Carrying a lower bound's operators from one molecule to another: 7 electrons in 6 orbitals of the radical cation of acrylamide with its C3–O bond stretched to 1.80 Å

C₃H₅NO⁺, the radical cation of acrylamide (SMILES C=CC(N)=O, with its heavy atoms numbered from the left), with its C3–O bond stretched from 1.20 to 1.80 Å. Bond lengths in Å: C3–N 1.31. We keep 7 electrons in 6 delocalized ROHF/6-31G orbitals of the doublet, named by their main parts, and freeze the other 30. Filled in the mean field: 1 = σ(C3–O), 2 = π(C3–N) + p(O), 3 = π(C3–N) − p(O). Half filled: 4 = p′(O). Empty: 5 = π*(C3–N), 6 = σ*(C3–O).

Let a_p and b_p remove an up and a down electron from orbital p, and E_pq = a_p†a_q + b_p†b_q. Then H = Σ h_pq E_pq + ½ Σ (pq|rs) (E_pq E_rs − δ_qr E_ps) is defined by these rounded integrals, with h_pq = h_qp and (pq|rs) = (qp|rs) = (rs|pq). Any others are set to zero. That can drop small repulsion integrals, apart from their mean field, which we add to h. With that and the rounding, this H is only a model of the active space. Energies are in millihartree.
h11 = −3616, h22 = −3071, h33 = −3104, h44 = −3733, h55 = −2421, h66 = −3147, h12 = −15, h13 = −14, h14 = 1, h15 = −60, h16 = 436, h23 = 607, h24 = −1, h25 = −21, h26 = 19, h34 = −1, h35 = −213, h36 = −14, h46 = 8, h56 = 103
(11|11) = 599, (11|22) = 410, (11|33) = 412, (11|44) = 544, (11|55) = 395, (11|66) = 575, (22|22) = 419, (22|33) = 433, (22|44) = 443, (22|55) = 374, (22|66) = 416, (33|33) = 454, (33|44) = 479, (33|55) = 351, (33|66) = 418, (44|44) = 822, (44|55) = 265, (44|66) = 532, (55|55) = 537, (55|66) = 424, (66|66) = 587
(12|12) = 20, (13|13) = 14, (14|14) = 27, (15|15) = 24, (16|16) = 192, (23|23) = 232, (24|24) = 18, (25|25) = 73, (26|26) = 15, (34|34) = 22, (35|35) = 63, (36|36) = 15, (46|46) = 23, (56|56) = 27
(11|12) = 4, (11|13) = 4, (11|15) = 4, (11|16) = −38, (11|23) = −126, (11|25) = 40, (11|35) = 64, (11|36) = 5, (11|56) = −24, (22|15) = 6, (22|16) = −42, (22|23) = −46, (22|25) = −26, (22|26) = −5, (22|56) = −7, (33|15) = 10, (33|16) = −71, (33|23) = −69, (33|25) = −44, (33|26) = −6, (33|46) = −4, (33|56) = −10, (44|12) = 6, (44|13) = 6, (44|15) = 25, (44|16) = −200, (44|23) = −261, (44|25) = −17, (44|26) = −8, (44|35) = 73, (44|36) = 4, (44|45) = −9, (44|46) = −9, (44|56) = −33, (55|12) = −5, (55|15) = −20, (55|16) = 114, (55|23) = 93, (55|25) = 51, (55|26) = 6, (55|35) = 10, (55|56) = 6, (66|12) = 7, (66|15) = 7, (66|16) = −20, (66|23) = −107, (66|25) = 43, (66|26) = 4, (66|35) = 64, (66|36) = 7, (66|45) = −4, (66|56) = −15
(12|13) = −11, (12|15) = 12, (12|23) = −5, (12|26) = −5, (12|36) = 14, (12|56) = 13, (13|23) = −5, (13|26) = 12, (13|36) = −11, (14|46) = −23, (15|16) = −23, (15|23) = −16, (15|25) = −9, (15|26) = 9, (15|56) = 18, (16|23) = 134, (16|25) = 50, (16|26) = 10, (16|35) = −10, (16|45) = 4, (16|46) = 4, (16|56) = 19, (23|25) = −15, (23|35) = −81, (23|36) = −6, (23|45) = 5, (23|46) = 4, (23|56) = 23, (24|34) = −20, (24|45) = −4, (25|26) = 7, (25|35) = 54, (25|36) = 7, (26|35) = 6, (26|36) = −7, (26|56) = 8, (34|45) = 4, (35|36) = 5, (35|56) = −7, (36|56) = 8

E₀ is the lowest energy of this finite-basis H for 7 electrons with total spin 1/2. ⟨H⟩ is linear in the moments γ_pq = ⟨E_pq⟩ and Γ(pq|rs) = ⟨E_pq E_rs⟩ − δ_qr γ_ps, the spin-free one- and two-electron reduced density matrices (RDMs). As H is real, we can take the state to be real, with γ_pq = γ_qp and Γ(pq|rs) = Γ(rs|pq) = Γ(qp|sr). Minimizing ⟨H⟩ over all values of the moments that meet a chosen set of necessary conditions is a semidefinite program, and gives a lower bound (the variational 2-RDM method, or bootstrap).

Our operators are the excitations E_pq, the triplet excitations M_pq = √6 b_p†a_q, the singlet pairs S_pq = b_q a_p + b_p a_q, the triplet pairs T_pq = √6 a_q a_p, the hole pairs S† and T†, and c_p = √2 a_p and c†. The square roots only clear fractions. Averaging a state over all directions of its spin leaves γ and Γ unchanged, so we always do so, for trial states too. Then γ and Γ determine the averages of our operators' products. Normal ordering gives
⟨E_pq†E_rs⟩ = δ_pr γ_qs + Γ(qp|rs)
⟨M_pq†M_rs⟩ = 3δ_pr γ_qs − Γ(qp|rs) − 2Γ(qs|rp)
⟨S_pq†S_rs⟩ = Γ(pr|qs) + Γ(ps|qr)
⟨T_pq†T_rs⟩ = Γ(pr|qs) − Γ(ps|qr)
For holes, add 2δ_pq w_rs + 2δ_rs w_pq − δ_ps w_rq − δ_rq w_ps to each Γ(pq|rs), where w = δ − γ.

The N-representability conditions that we impose are:
- Sum rules, two for the number of electrons and one for the total spin: Σ γ_pp = 7, Σ_r Γ(pq|rr) = 6γ_pq and Σ Γ(pq|qp) = −12.
- Box bounds: 0 ≤ γ_pp ≤ 2, 0 ≤ Γ(pp|qq) ≤ 4, and any other γ is within ±1 and Γ within ±2.
- ⟨A†A⟩ ≥ 0 for each single operator A above.
- The square O†O has ⟨O†O⟩ ≥ 0 for every real combination O of the operators in a chosen basis, so that their moment matrix ⟨A†B⟩ is positive semidefinite. It has a block for each type of operator, and the constant 1 counts as type E. Complete blocks give the P (S, T), Q (S†, T†) and G (E, M) conditions.

This H is small enough to diagonalize, so we do that first. To make a trial state, we take the main kets of the exact lowest state, and optimize and round their amplitudes. This trial state, which we don't normalize, gives an upper bound. In its kets, pq creates the singlet pair a_p†b_q† + a_q†b_p†, pp creates a_p†b_p†, and a lone p creates a_p†.
ψ = 100|11 22 33 4⟩ − 19|22 33 66 4⟩ − 8|11 22 55 4⟩ − 8|11 33 55 4⟩ + 7|11 23 55 4⟩ + 7|14 22 33 6⟩ + 6|11 25 33 4⟩ + 3|16 22 33 4⟩ − 3|16 25 33 4⟩ + 2|11 24 33 5⟩ + 2|12 33 56 4⟩ + 2|16 22 35 4⟩ − 2|22 33 55 4⟩ + 2|22 33 56 4⟩ + 2|33 55 66 4⟩ + |11 23 56 4⟩ + |16 22 55 4⟩ − |22 35 66 4⟩ + |22 55 66 4⟩ − |23 55 66 4⟩
Its energy is U ≈ −14555.459, and its correlation energy, counted from its first ket, is 65. The orbitals hold 1.91, 1.97, 1.98, 1.00, 0.06 and 0.08 electrons. By the gap we mean U minus the lower bound, and by a gain or loss a rise or fall of the lower bound. We also solve with complete blocks beforehand, and use that bound and E₀ to judge our progress and decide when to stop.

We start from 73 operators, and add 11 by a quick search that, after each solve, takes the candidate with the highest estimated gain per operator. That gives this basis:
Block E: all but E13, E14, E24, E31, E33, E34, E35, E41, E42, E43, E54, E63 and E64
Block M: M11, M12, M15, M16, M21, M22, M25, M26, M32, M51, M52, M55, M56, M61, M62, M65, M66
Block S: S11, S12, S15, S16, S22, S25, S26, S55, S56, S66
Block S†: all but S13†, S14†, S24†, S34†, S35†, S36†, S45† and S46†
Block T: T12, T15, T16, T25, T26, T56
Block T†: T12†, T15†, T16†, T25†, T26†, T56†
Block c: all but c3 and c4
Block c†: all but c3† and c4†
The bound is then −15143.

At each step we look for single operators or small groups that would rule out the current minimizer, and shortlist them, mainly by cheap estimates that use ψ. We try each candidate by solving again, and keep the one that raises the bound most per operator. Those that we show or work through are picked afterwards: the winner, and a sample that favours large gains and violations. Choices are made before rounding, and ties or very near ties are broken arbitrarily. Gains, losses and computed bounds follow from the rounded gaps, so a very small gain or loss shows as zero. Moments, matrix entries, weights and other diagnostics are each rounded from unrounded values, so they can disagree in the last digits, or show as zero when small. Numbers are computed in floating point unless they are called proved. Proved bounds are rounded outwards, and the windows between them come from the printed numbers, as do percentages. By the minimizer we mean the optimal moments, taken near their analytic centre if they aren't unique.

In tables, O combines the new operators, and perhaps some already in the basis, so that its square has a negative average at the minimizer.

Steps 1 to 10, showing only what we keep:
step | gap | add | O | ⟨O†O⟩ | in ψ | gain
1 | 588 | E35 | E35 + E36 | −3.9 | 0.03 | 212
2 | 376 | M44 | M44 + 0.7 M25 + 0.7 M32 | −11 | 3.0 | 168
3 | 208.3 | E31 | E31 − E36 | −3.7 | 0.03 | 103.9
4 | 104.4 | S35† | S44† + 0.9 S35† | −6.8 | <0.01 | 31.9
5 | 72.5 | M35 | M35 − 0.8 M44 | −4.7 | 2.0 | 16.8
6 | 55.7 | M23 | M23 + 0.7 M32 + 0.6 M44 | −0.85 | 1.1 | 7.2
7 | 48.5 | M33 | M33 + 0.8 M23 | −0.33 | 0.12 | 7.4
8 | 41.1 | c4† | c1† − 0.7 c4† | −0.87 | 0.58 | 3.2
9 | 37.9 | c3† | c3† + 0.7 c4† | −0.82 | 0.51 | 1.8
10 | 36.1 | S24†, S34† | S24† − S34† | −0.51 | 0.008 | 7.1

With 11 operators added, the gap is 28.96. We stop here, and accept this gap against the 14.48 that complete blocks would leave. We try removing each operator in turn, and drop 34 that add little. We keep these, with a gap of 30.2:
Block E: all but E13, E14, E24, E33, E34, E41, E42, E43, E54, E63 and E64
Block M: M11, M15, M16, M22, M23, M25, M26, M32, M33, M35, M44, M51, M52, M55, M61, M62, M65, M66
Block S†: all but S12†, S13†, S14†, S15†, S26†, S36†, S45† and S46†
Block c†: all but c5† and c6†

The dual solution is a certificate: it writes ⟨H⟩ as the bound plus nonnegative terms, such as weighted squares. A term's slack is its value in ψ, so the slacks add up to the gap and show where the bound, or ψ, falls short. In a tight certificate, an operator's square can therefore have a large weight only if the operator nearly annihilates ψ. A certificate's split into squares isn't unique, so squares that we quote in different places can come from different splits.

The sum-of-squares certificate for the conditions that we chose, rounded to rational numbers and verified in exact arithmetic, proves E₀ ≥ −14585.7. These are some of its main squares:
weight | operator | slack
248 | E16 + 0.55 E55 + 0.42 E23 + 0.41 E32 + … | 2.9
160 | S23† + 0.31 S22† + 0.28 S33† − 0.25 S35† + … | 0.5
103 | E11 + 0.9 E66 + 0.26 E25 − 2.44 + … | 0.7
61 | M16 − 0.38 M11 − 0.31 M66 + 0.23 M44 + … | 6.3
Since E23 puts an electron into the nearly full π(C3–N) + p(O), it nearly annihilates ψ, and its square averages to only 0.044 there.
Since S23† puts an electron into the nearly full π(C3–N) − p(O), it nearly annihilates ψ, and its square averages to only 0.019 there.
The sum E11 + E66 counts the electrons in σ(C3–O) and σ*(C3–O) together, and that number fluctuates much less than its parts: its variance is 0.0026 in ψ, against 0.15 for E11 alone.

With the trial state, we have proved −14585.7 ≤ E₀ ≤ −14555.4, a window of 30.3, or 47% of ψ's correlation energy. Our earlier diagonalization gave E₀ ≈ −14557.5, so the lower bound is off by 28.2 and the upper by 2.1.

The next molecule: The radical C₂H₄NO (SMILES C=C([NH])O, with its heavy atoms numbered from the left), with its C2–O bond stretched from 1.35 to 2.05 Å. Bond lengths in Å: C1–C2 1.40; C2–N 1.30. We keep 7 electrons in 6 delocalized ROHF/6-31G* orbitals of the doublet, named by their main parts, and freeze the other 24. Filled in the mean field: 1 = σ(C2–O), 2 = π(C2–N) + p(O), 3 = π(C2–N) − p(O). Half filled: 4 = p(C1) − p(N). Empty: 5 = π*(C1–C2–N), 6 = σ*(C2–O). We choose molecules whose active orbitals, when localized, have the same pattern of σ and π bonds, if any. We number each one's orbitals to match the last as well as we can, by their integrals and mean-field density, and carry each operator over by those numbers. H now has these integrals:
h11 = −2937, h22 = −2345, h33 = −2750, h44 = −1777, h55 = −1918, h66 = −2494, h16 = 208, h23 = 246, h24 = −7, h25 = 174, h34 = −20, h35 = 123, h45 = 136
(11|11) = 579, (11|22) = 328, (11|33) = 502, (11|44) = 227, (11|55) = 316, (11|66) = 512, (22|22) = 408, (22|33) = 314, (22|44) = 295, (22|55) = 426, (22|66) = 382, (33|33) = 611, (33|44) = 197, (33|55) = 258, (33|66) = 423, (44|44) = 464, (44|55) = 350, (44|66) = 273, (55|55) = 494, (55|66) = 411, (66|66) = 551
(12|12) = 12, (13|13) = 24, (15|15) = 11, (16|16) = 172, (23|23) = 110, (24|24) = 53, (25|25) = 103, (26|26) = 12, (34|34) = 12, (35|35) = 23, (36|36) = 14, (45|45) = 72, (56|56) = 20
(11|16) = −77, (11|23) = −97, (11|24) = 2, (11|25) = −53, (11|34) = 8, (11|35) = −40, (11|45) = −16, (22|16) = 47, (22|23) = 53, (22|24) = −40, (22|25) = −9, (22|34) = −20, (22|35) = 3, (22|45) = −58, (33|16) = −146, (33|23) = −153, (33|24) = −13, (33|25) = −7, (33|34) = 6, (33|35) = −38, (33|45) = −21, (44|16) = 52, (44|23) = 51, (44|24) = 52, (44|34) = 19, (44|35) = 8, (44|45) = 69, (55|16) = 105, (55|23) = 88, (55|24) = −20, (55|25) = −39, (55|34) = −14, (55|45) = −46, (66|16) = 28, (66|23) = −27, (66|25) = −77, (66|34) = 3, (66|35) = −38, (66|45) = −29
(12|13) = −11, (12|15) = −8, (12|26) = 4, (12|36) = 10, (12|56) = −11, (13|26) = 7, (13|36) = −17, (15|26) = −9, (15|36) = −2, (15|56) = 13, (16|23) = 97, (16|24) = 5, (16|25) = −42, (16|34) = −5, (16|35) = 5, (16|45) = −9, (23|24) = −20, (23|25) = 9, (23|34) = −16, (23|35) = 25, (23|45) = −24, (24|25) = −42, (24|34) = 25, (24|35) = −20, (24|45) = 52, (25|34) = −19, (25|35) = 43, (25|45) = −20, (26|36) = −2, (26|56) = −11, (34|35) = −11, (34|45) = 25, (35|45) = −12, (36|56) = −5, (46|56) = −2

As before, we first diagonalize H, solve with complete blocks, and make a trial state:
ψ = 100|11 22 33 4⟩ − 19|22 33 66 4⟩ + 15|11 33 45 2⟩ − 13|11 33 55 4⟩ − 10|11 33 44 2⟩ + 6|11 23 55 4⟩ + 6|11 25 33 4⟩ − 6|11 33 44 5⟩ − 5|11 22 34 5⟩ − 5|11 22 44 3⟩ − 3|11 22 33 5⟩ + 3|11 22 45 3⟩ − 3|11 22 55 4⟩ + 3|11 23 44 5⟩ + 3|16 22 33 4⟩ + 3|24 33 66 5⟩ + 3|33 55 66 4⟩ − 2|11 22 44 5⟩ − 2|11 33 55 2⟩ − 2|12 33 56 4⟩ + 2|16 25 33 4⟩ + 2|33 44 66 2⟩ − |13 22 56 4⟩ − |16 22 35 4⟩ + |22 44 66 3⟩ − |22 45 66 3⟩ − |23 55 66 4⟩ + |25 33 66 4⟩ + |33 44 66 5⟩
Its energy is U ≈ −10661.113, and its correlation energy, counted from its first ket, is 75. The orbitals hold 1.92, 1.91, 1.98, 1.02, 0.10 and 0.08 electrons, each rounded separately.

With the same 61 operators, the bound is −11416 and the gap is 755. This is what removing some of them would lose, for the last H and for this one:
operator | loss before | loss now
E15 | 15.7 | 2
E55 | 484 | 609
E61 | 87.3 | 81
M61 | 8.9 | 4
S11† | 84.9 | 53
S22† | 50.2 | 396
S23† | 102.2 | 389

Step 1. The gap is 755. We try 30 candidates.
Terms with most slack, taking at most one from each block: 84(2 − Γ(24|25)) has 164; 44(2 − Γ(24|55)) has 87.
The off-diagonal moments that lower the minimizer's energy most, relative to ψ, are Γ(24|25) = 2 (0.05 in ψ; coefficient −84 in ⟨H⟩, counting every term with this moment), Γ(24|35) = 2 (0.02 in ψ; coefficient −40 in ⟨H⟩) and Γ(24|55) = 2 (0.03 in ψ; coefficient −40 in ⟨H⟩).
As a check, we then solve for each operator not yet in block E, with these gains: E13 → 0; E14 → 0; E24 → 387; E33 → 0; E34 → 266; E41 → 0; E42 → 374; E43 → 260; E54 → 44; E63 → 0; E64 → 1.
And for each not yet in block M: M12 → 0; M13 → 0; M14 → 6; M21 → 0; M24 → 277; M31 → 0; M34 → 226; M36 → 2; M41 → 5; M42 → 346; M43 → 198; M45 → 186; M46 → 8; M53 → 0; M54 → 19; M56 → 0; M63 → 0; M64 → 0.
And for each not yet in block S†: S12† → 0; S13† → 0; S14† → 0; S15† → 0; S26† → 0; S36† → 0; S45† → 536; S46† → 0.
The same check in block c† gives only gains that round to zero.
The best of these is also the best of our candidates. We keep S45†, which puts a singlet pair into p(C1) − p(N) and π*(C1–C2–N). The new certificate has S45† in the square of S24† + 0.64 S45† − 0.52 S25† − 0.5 S22† + …, with weight 65, and its cross terms with S45† supply all of the coefficient −84 of Γ(24|25) in ⟨H⟩.

Step 2. The gap is 218.7. We try 31 candidates, and show 12.
Terms with most slack: the square of S44† + 0.63 S22† + 0.6 S23† + 0.58 S55† + … with weight 34 has 29; 10(2 + Γ(11|34)) has 21; 10(2 + Γ(16|42)) has 20.
(a) The minimizer has Γ(24|33) = −1.66 (0.23 in ψ; coefficient −26 in ⟨H⟩), γ22 = 1.86, γ24 = 0.39, γ44 = 0.88, Γ(22|33) = 3.64, Γ(23|32) = −1.78, Γ(23|34) = 2, Γ(33|44) = 1.70 and Γ(34|43) = −0.83. For O = M32 − M34,
⟨O†O⟩ = [3γ22 − 2Γ(22|33) − Γ(23|32)] + [3γ44 − 2Γ(33|44) − Γ(34|43)] − 2[3γ24 − Γ(23|34) − 2Γ(24|33)] = 0.08 + 0.07 − 4.98 = −4.83, against 0.05 in ψ.
Adding M34 would constrain Γ(11|34), Γ(16|34), Γ(16|43), Γ(22|34) and 2 more, whose box-bound terms have slack 21 + 20 + 20 + 11 + 8 = 80. It gains 62.8.
(b) For O = E32 − E34,
⟨O†O⟩ = [γ22 + Γ(23|32)] + [γ44 + Γ(34|43)] − 2[γ24 + Γ(23|34)] = 0.08 + 0.05 − 4.78 = −4.65, against 0.06 in ψ.
Adding E34 would constrain Γ(11|34), Γ(16|34), Γ(16|43), Γ(22|34) and Γ(23|34), whose box-bound terms have slack 21 + 20 + 20 + 11 + 4 = 76. It gains 86.9.
(c) The minimizer has Γ(24|35) = 2 (0.02 in ψ; coefficient −40 in ⟨H⟩), Γ(16|24) = −2 (0.00 in ψ; coefficient 10 in ⟨H⟩), γ55 = 0.22, γ66 = 0.18, Γ(16|53) = 0.00, Γ(16|61) = −0.09, Γ(24|42) = −0.78 and Γ(35|53) = −0.17. For O = E42 − 0.9 E35 + 0.8 E16,
⟨O†O⟩ = [γ22 + Γ(24|42)] + 0.81[γ55 + Γ(35|53)] + 0.64[γ66 + Γ(16|61)] − 1.8Γ(24|35) + 1.6Γ(16|24) − 1.44Γ(16|53) = 1.08 + 0.04 + 0.06 − 3.60 − 3.20 + 0.00 = −5.62, against 1.0 in ψ.
Adding E42 would constrain Γ(16|42), Γ(16|24), Γ(24|66) and Γ(24|35), whose box-bound terms have slack 20 + 20 + 8 + 4 = 52. It gains 73.6.
Gains from other candidates: E24 → 84.2; E43 → 81.0; M14 → 4.6; M21, M31 and M46 → 47.9; M41 → 5.7; M42 → 35.6; S14† and S26† → 19.2; S14† and S36† → 19.6; T14† and T36† → 17.9.
We keep E34, which moves an electron from p(C1) − p(N) to π(C2–N) − p(O).

Step 3. The gap is 131.8. We try 29 candidates, and show 10.
Slack in each block or other part of the certificate, leaving out any that rounds to zero: box bounds 48, single operators 5, E 26, M 7, S† 37, c† 9.
(a) The minimizer has γ44 = 0.87 (1.02 in ψ) and Γ(11|34) = 0.23 (0.11 in ψ; coefficient 16 in ⟨H⟩). For A = M34 and B = M11,
⟨A†A⟩ = 3γ44 − 2Γ(33|44) − Γ(34|43) = 0
⟨A†B⟩ = −Γ(11|34) − 2Γ(13|41) = −0.23, ⟨B†B⟩ = 3γ11 − 3Γ(11|11) = 0.03
So O = A + 0.9B has ⟨O†O⟩ = −0.39, against 0.044 in ψ.
Adding M34 gains 2.2.
(b) The minimizer has Γ(16|24) = −2 (0.00 in ψ; coefficient 10 in ⟨H⟩), Γ(24|66) = 2 (0.01 in ψ; coefficient 0 in ⟨H⟩), γ22 = 1.86, γ66 = 0.18, Γ(16|61) = −0.08, Γ(16|66) = 0.00, Γ(24|42) = −0.77 and Γ(66|66) = 0.03. For O = E42 + 0.9 E16 − 0.8 E66,
⟨O†O⟩ = [γ22 + Γ(24|42)] + 0.81[γ66 + Γ(16|61)] + 0.64[γ66 + Γ(66|66)] + 1.8Γ(16|24) − 1.6Γ(24|66) − 1.44Γ(16|66) = 1.09 + 0.08 + 0.13 − 3.60 − 3.20 + 0.00 = −5.50, against 1.1 in ψ.
Adding E42 gains 62.9.
(c) The minimizer has Γ(16|42) = −2 (0.01 in ψ; coefficient 10 in ⟨H⟩). For A = S14† and B = S26†,
⟨A†A⟩ = 2 − γ11 − γ44 + Γ(11|44) + Γ(14|41) = 0
⟨A†B⟩ = Γ(12|46) + Γ(16|42) = −1.94, ⟨B†B⟩ = 2 − γ22 − γ66 + Γ(22|66) + Γ(26|62) = 0.07
So O = A + B has ⟨O†O⟩ = −3.8, against 0.12 in ψ.
Adding S14† and S26† gains 19.3, and separately they gain 0.0 and 0.0.
Gains from other candidates: E24 → 72.1; M12 and M14 → 9.7; M24 → 46.1; M46 → 7.7; M54 → 7.7; M64 → 0.4; T14† and T26† → 17.2.
We keep E24, which moves an electron from p(C1) − p(N) to π(C2–N) + p(O).

If a square averages to −v at the minimizer, forcing it up to zero should raise the bound by about kv²/2, where k is its stiffness. A new operator often gains more than that, since it allows other squares too. One extra solve gives the stiffness of every square: 1/k = gᵀ(∇²Φ)⁻¹g, where g is the gradient of that average with respect to the independent moments, and Φ = −μ Σ log det is the interior-point solver's barrier, summed over the blocks and scalar inequalities, at the central path's point with μ = gap/200. These estimates can be a poor guide, so we leave them out at steps where box bounds account for much of the gap.

Step 4. The gap is 59.7. We try 31 candidates, and show 10.
(a) The minimizer has Γ(45|45) = −0.64 (0.00 in ψ; coefficient 72 in ⟨H⟩), γ44 = 0.91, γ55 = 0.15, Γ(44|55) = 0.05 and Γ(45|54) = 0.05. For O = M45 − 0.6 M54,
⟨O†O⟩ = [3γ55 − 2Γ(44|55) − Γ(45|54)] + 0.36[3γ44 − 2Γ(44|55) − Γ(45|54)] + 3.6Γ(45|45) = 0.30 + 0.93 − 2.30 = −1.07, against 1.1 in ψ.
Adding M45 and M54 would give the enlarged matrix the lowest eigenvalue −0.91, whose eigenvector's square has stiffness 0.18, which suggests a gain of 0.1. They gain 14.1, and separately they gain 5.4 and 3.9.
(b) The minimizer has Γ(11|23) = −0.03 (−0.08 in ψ; coefficient −194 in ⟨H⟩) and Γ(11|33) = 3.75 (3.81 in ψ). For A = T13† and B = T12†,
⟨A†A⟩ = 6 − 3γ11 − 3γ33 + Γ(11|33) − Γ(13|31) = 0
⟨A†B⟩ = −3γ23 + Γ(11|23) − Γ(12|31) = 0.083, ⟨B†B⟩ = 6 − 3γ11 − 3γ22 + Γ(11|22) − Γ(12|21) = 0.06
So O = A − 0.7B has ⟨O†O⟩ = −0.087, against 0.0051 in ψ.
Adding T12† and T13† would give eigenvalue −0.057 and stiffness 340, so we expect 0.6. They gain 1.6.
(c) The minimizer has Γ(24|42) = −0.77, Γ(24|45) = −0.25 and Γ(24|54) = −0.05. For O = E45 + 0.6 E54 + 0.5 E24,
⟨O†O⟩ = [γ55 + Γ(45|54)] + 0.36[γ44 + Γ(45|54)] + 0.25[γ44 + Γ(24|42)] + 1.2Γ(45|45) + Γ(24|54) + 0.6Γ(24|45) = 0.20 + 0.35 + 0.04 − 0.77 − 0.05 − 0.15 = −0.38, against 0.33 in ψ.
Adding E54 would give eigenvalue −0.42 and stiffness 190, so we expect 17. It gains 30.3.
Gains from other candidates: M24 → 5.7; M36 → 1.7; M41 → 0.0; M46 → 0.0; S11 and S66 → 0.6; S44 and S55 → 22.4; T24†, T25† and T45† → 0.6.
We keep E54, which moves an electron from p(C1) − p(N) to π*(C1–C2–N). To see why E24 and E54 go together, note that E24|11 33 45 2⟩ = −E54|11 22 33 4⟩ and E24|11 25 33 4⟩ = −E54|11 22 33 4⟩. In ψ, |11 33 45 2⟩, |11 25 33 4⟩ and |11 22 33 4⟩ have amplitudes 15, 6 and 100, so they cancel in E24 + 0.21 E54. Its square averages to 0.025 in ψ, against 0.079 for E24 alone. The new certificate has E54 in the square of E45 + 0.77 E24 + 0.74 E44 + 0.32 E54 + …, with weight 78, and its cross terms with E54 supply 50 of the coefficient 72 of Γ(45|45) in ⟨H⟩.

Steps 5 and 6, showing only what we keep:
step | gap | add | O | ⟨O†O⟩ | in ψ | gain
5 | 29.41 | E42 | E45 + 0.6 E16 + 0.4 E42 | −0.075 | 0.073 | 5.66
6 | 23.75 | E43 | E16 + 0.5 E25 − 0.4 E23 − 0.3 E43 + 0.2 E61 | −0.087 | 0.082 | 3.42

With 6 operators added, the gap is 20.33. We stop here, and accept this gap against the 9.24 that complete blocks would leave. We try removing each operator in turn, and drop 11 that add little. We keep these, with a gap of 20.49:
Block E: all but E13, E14, E33, E41, E63 and E64
Block M: M11, M16, M22, M23, M25, M32, M35, M44, M52, M55, M61, M66
Block S†: all but S12†, S13†, S14†, S15†, S26†, S36†, S46† and S56†

The sum-of-squares certificate for the conditions that we chose, rounded to rational numbers and verified in exact arithmetic, proves E₀ ≥ −10681.61. These are some of its main squares:
weight | operator | slack
254 | E44 + 0.73 E55 + 0.65 E16 − 2.25 + … | 1.9
157 | E25 + 0.33 E35 − 0.32 E16 + 0.7 + … | 1.0
113 | E16 + 0.74 E66 + 0.6 E55 − 2.12 + … | 2.5
61 | E55 + 0.79 E22 − 0.73 E45 − 0.65 E24 + … | 1.5
The sum E22 + E55 counts the electrons in π(C2–N) + p(O) and π*(C1–C2–N) together, and that number fluctuates much less than its parts: its variance is 0.033 in ψ, against 0.13 for E55 alone.

With the trial state, we have proved −10681.61 ≤ E₀ ≤ −10661.11, a window of 20.50, or 27% of ψ's correlation energy. Our earlier diagonalization gave E₀ ≈ −10662.55, so the lower bound is off by 19.06 and the upper by 1.44.

Here is a summary, with the gap that each H has if we give it the final basis, or complete blocks:
molecule | gap at first | added | dropped | kept | gap then | with the final basis | with complete blocks
1 | 588 | 11 | 34 | 61 | 30.2 | 41.0 | 14.48
2 | 755 | 6 | 11 | 56 | 20.49 | 20.49 | 9.24